The vorticity at which a superconducting disc nucleates in a non-uniform field

The linearized Ginzburg–Landau operator H = (−i∇ − A)² − 6r² acts on the continuum disc r < 1, with ∂ψ/∂r = 0 at r = 1. The field is B = 10 + 12r², plus a line of 2/3 flux quanta at the centre, where ψ vanishes, so A_φ = (2/3)/r + 5r + 3r³. Which angular factor e^(imφ) has the lowest level E, and what is E?

Bounds, including those on the potential, are rounded outwards (lower ones down, upper ones up). Gaps come from the printed numbers.

The enclosed flux is Φ = 2/3 + 5r² + 3r⁴ quanta, and sector m has the potential (m − Φ)²/r² − 6r². Since 2/3 ≤ Φ ≤ 26/3, any m < 0 or m > 9 has a higher potential everywhere than the nearer of those two, and can't be lowest. Put x = r² and write the radial function as r^|m − 2/3| f(x). For f > 0 obeying the boundary conditions, a sector's lowest level lies within the range of Hf/f (Barta). When its numerator and denominator are expanded in x^j(1 − x)^(n − j), with n the larger degree, Hf/f is a weighted mean of the ratios of their coefficients. Numerical solutions suggest separating the sectors at 5.1.

The potential alone exceeds 13.5 for m = 0.

m = 5: Hf = [−12x f″ − 64f′ − (130 + 21x − 90x² − 27x³)f]/3, with f′(1) = −(13/6)f(1).
  f = 147 − 332x + 300x² − 103x³ − 21x⁴ + 27x⁵ − 6x⁶, f′ = −332 + 600x − 309x² − 84x³ + 135x⁴ − 36x⁵,
  Hf/f = (2138 − 5527x + 8394x² − 10421x³ + 7809x⁴ + 225x⁵ − 4458x⁶ + 1989x⁷ + 189x⁸ − 162x⁹)/(441 − 996x + 900x² − 309x³ − 63x⁴ + 81x⁵ − 18x⁶).
The ratios are 2138/441 ≈ 4.85, 13715/2973 ≈ 4.61, 41146/8808 ≈ 4.67, 73173/15147 ≈ 4.83, 81433/16773 ≈ 4.86, 59243/12477 ≈ 4.75, 29982/6264 ≈ 4.79, 10226/2055 ≈ 4.98, 1996/402 ≈ 4.97, 176/36 ≈ 4.89, all below 5.1.

m = 1: Hf = [−12x f″ − 16f′ − (10 − 51x − 90x² − 27x³)f]/3, with f′(1) = −(1/6)f(1).
  f = 33 − 53x + 26x², f′ = −53 + 52x,
  Hf/f = (518 + 757x + 7x² − 2553x³ + 909x⁴ + 702x⁵)/(99 − 159x + 78x²).
The ratios are 518/99 ≈ 5.23, 3347/336 ≈ 9.96, 8215/432 ≈ 19.02, 7190/270 ≈ 26.63, 1442/93 ≈ 15.51, 340/18 ≈ 18.89, all above 5.1.

m = 2: Hf = [−12x f″ − 28f′ − (40 − 33x − 90x² − 27x³)f]/3, with f′(1) = −(2/3)f(1).
  f = 24 − 48x + 35x² − 8x³, f′ = −48 + 70x − 24x²,
  Hf/f = (384 − 88x + 424x² − 2197x³ + 1590x⁴ + 225x⁵ − 216x⁶)/(72 − 144x + 105x² − 24x³).
The ratios are 384/72 ≈ 5.33, 2216/288 ≈ 7.69, 5744/465 ≈ 12.35, 6299/396 ≈ 15.91, 2423/198 ≈ 12.24, 374/60 ≈ 6.23, 122/9 ≈ 13.56, all above 5.1.

m = 3: Hf = [−12x f″ − 40f′ − (70 − 15x − 90x² − 27x³)f]/3, with f′(1) = −(7/6)f(1).
  f = 54 − 119x + 110x² − 48x³ + 9x⁴, f′ = −119 + 220x − 144x² + 36x³,
  Hf/f = (980 − 2300x + 4591x² − 6978x³ + 5337x⁴ − 1215x⁵ − 486x⁶ + 243x⁷)/(162 − 357x + 330x² − 144x³ + 27x⁴).
The ratios are 980/162 ≈ 6.05, 4560/777 ≈ 5.87, 11371/1590 ≈ 7.15, 15777/1821 ≈ 8.66, 11635/1281 ≈ 9.08, 4918/564 ≈ 8.72, 1198/147 ≈ 8.15, 172/18 ≈ 9.56, all above 5.1.

m = 4: Hf = [−12x f″ − 52f′ − (100 + 3x − 90x² − 27x³)f]/3, with f′(1) = −(5/3)f(1).
  f = 32 − 73x + 70x² − 32x³ + 6x⁴, f′ = −73 + 140x − 96x² + 24x³,
  Hf/f = (596 − 1756x + 3395x² − 4828x³ + 3825x⁴ − 1008x⁵ − 324x⁶ + 162x⁷)/(96 − 219x + 210x² − 96x³ + 18x⁴).
The ratios are 596/96 ≈ 6.21, 2416/453 ≈ 5.33, 5375/912 ≈ 5.89, 6667/1029 ≈ 6.48, 4203/714 ≈ 5.89, 1625/309 ≈ 5.26, 434/78 ≈ 5.56, 62/9 ≈ 6.89, all above 5.1.

m = 6: Hf = [−12x f″ − 76f′ − (160 + 39x − 90x² − 27x³)f]/3, with f′(1) = −(8/3)f(1).
  f = 356 − 823x + 744x² − 222x³ − 131x⁴ + 147x⁵ − 55x⁶ + 8x⁷, f′ = −823 + 1488x − 666x² − 524x³ + 735x⁴ − 330x⁵ + 56x⁶,
  Hf/f = (5588 − 13148x + 11697x² + 734x³ − 16783x⁴ + 26577x⁵ − 23005x⁶ + 10558x⁷ − 1293x⁸ − 765x⁹ + 216x¹⁰)/(1068 − 2469x + 2232x² − 666x³ − 393x⁴ + 441x⁵ − 165x⁶ + 24x⁷).
The ratios are 5588/1068 ≈ 5.23, 42732/8211 ≈ 5.20, 144825/28071 ≈ 5.16, 291542/56466 ≈ 5.16, 384919/74325 ≈ 5.18, 347853/67131 ≈ 5.18, 219447/42261 ≈ 5.19, 95498/18360 ≈ 5.20, 27438/5283 ≈ 5.19, 4752/912 ≈ 5.21, 376/72 ≈ 5.22, all above 5.1.

m = 7: Hf = [−12x f″ − 88f′ − (190 + 57x − 90x² − 27x³)f]/3, with f′(1) = −(19/6)f(1).
  f = 110 − 265x + 260x² − 122x³ + 23x⁴, f′ = −265 + 520x − 366x² + 92x³,
  Hf/f = (2420 − 7920x + 16597x² − 23928x³ + 18829x⁴ − 5271x⁵ − 1224x⁶ + 621x⁷)/(330 − 795x + 780x² − 366x³ + 69x⁴).
The ratios are 2420/330 ≈ 7.33, 9020/1515 ≈ 5.95, 19897/2940 ≈ 6.77, 24957/3159 ≈ 7.90, 15387/2055 ≈ 7.49, 5638/816 ≈ 6.91, 1414/183 ≈ 7.73, 124/18 ≈ 6.89, all above 5.1.

m = 8: Hf = [−12x f″ − 100f′ − (220 + 75x − 90x² − 27x³)f]/3, with f′(1) = −(11/3)f(1).
  f = 67 − 165x + 163x² − 76x³ + 14x⁴, f′ = −165 + 326x − 228x² + 56x³,
  Hf/f = (1760 − 5237x + 10817x² − 16162x³ + 12835x⁴ − 3489x⁵ − 792x⁶ + 378x⁷)/(201 − 495x + 489x² − 228x³ + 42x⁴).
The ratios are 1760/201 ≈ 8.76, 7083/912 ≈ 7.77, 16355/1740 ≈ 9.40, 20968/1827 ≈ 11.48, 13217/1155 ≈ 11.44, 4619/444 ≈ 10.40, 1070/96 ≈ 11.15, 110/9 ≈ 12.22, all above 5.1.

m = 9: Hf = [−12x f″ − 112f′ − (250 + 93x − 90x² − 27x³)f]/3, with f′(1) = −(25/6)f(1).
  f = 152 − 369x + 351x² − 154x³ + 26x⁴, f′ = −369 + 702x − 462x² + 104x³,
  Hf/f = (3328 − 8934x + 23079x² − 38641x³ + 29449x⁴ − 6801x⁵ − 1818x⁶ + 702x⁷)/(456 − 1107x + 1053x² − 462x³ + 78x⁴).
The ratios are 3328/456 ≈ 7.30, 14362/2085 ≈ 6.89, 39363/3987 ≈ 9.87, 59224/4158 ≈ 14.24, 43475/2580 ≈ 16.85, 16368/963 ≈ 17.00, 3450/201 ≈ 17.16, 364/18 ≈ 20.22, all above 5.1.

So the ground state has m = 5. Polynomials fitted to flatten Hf/f about the numerical energies, checked exactly, for it and for m = 6, which lies about 0.346 higher:
degree | E ≥ | E ≤ | m = 6 level ≥ | ≤ | E's gap/splitting | seconds
3 | 2.3 | 7.3 | 2.3 | 8.1 | 14 | 0.01
4 | 4.61 | 5.14 | 4.93 | 5.53 | 1.5 | 0.01
6 | 4.840 | 4.863 | 5.184 | 5.211 | 0.066 | 0.02
8 | 4.85109 | 4.85153 | 5.19680 | 5.19734 | 0.0013 | 0.03
11 | 4.85131033 | 4.85131081 | 5.19706927 | 5.19706987 | 1.4e-6 | 0.05

The candidate sectors' lowest levels are about 26.198 (m = 0), 10.760 (m = 1), 9.927 (m = 2), 7.951 (m = 3), 5.942 (m = 4), 4.851 (m = 5), 5.197 (m = 6), 7.244 (m = 7), 11.133 (m = 8) and 16.945 (m = 9). The commutator bound H ≥ B − 6r² would claim 10, which is false here: it omits a boundary term.

The lowest sector as B is scaled, with the flux line fixed:
factor | m | lower | upper
0.3 | 1 | −1.3173 | −1.3172
0.55 | 3 | 0.5318 | 0.5319
0.85 | 4 | 3.4070 | 3.4071
1 | 5 | 4.8513 | 4.8514
1.1 | 6 | 5.8234 | 5.8235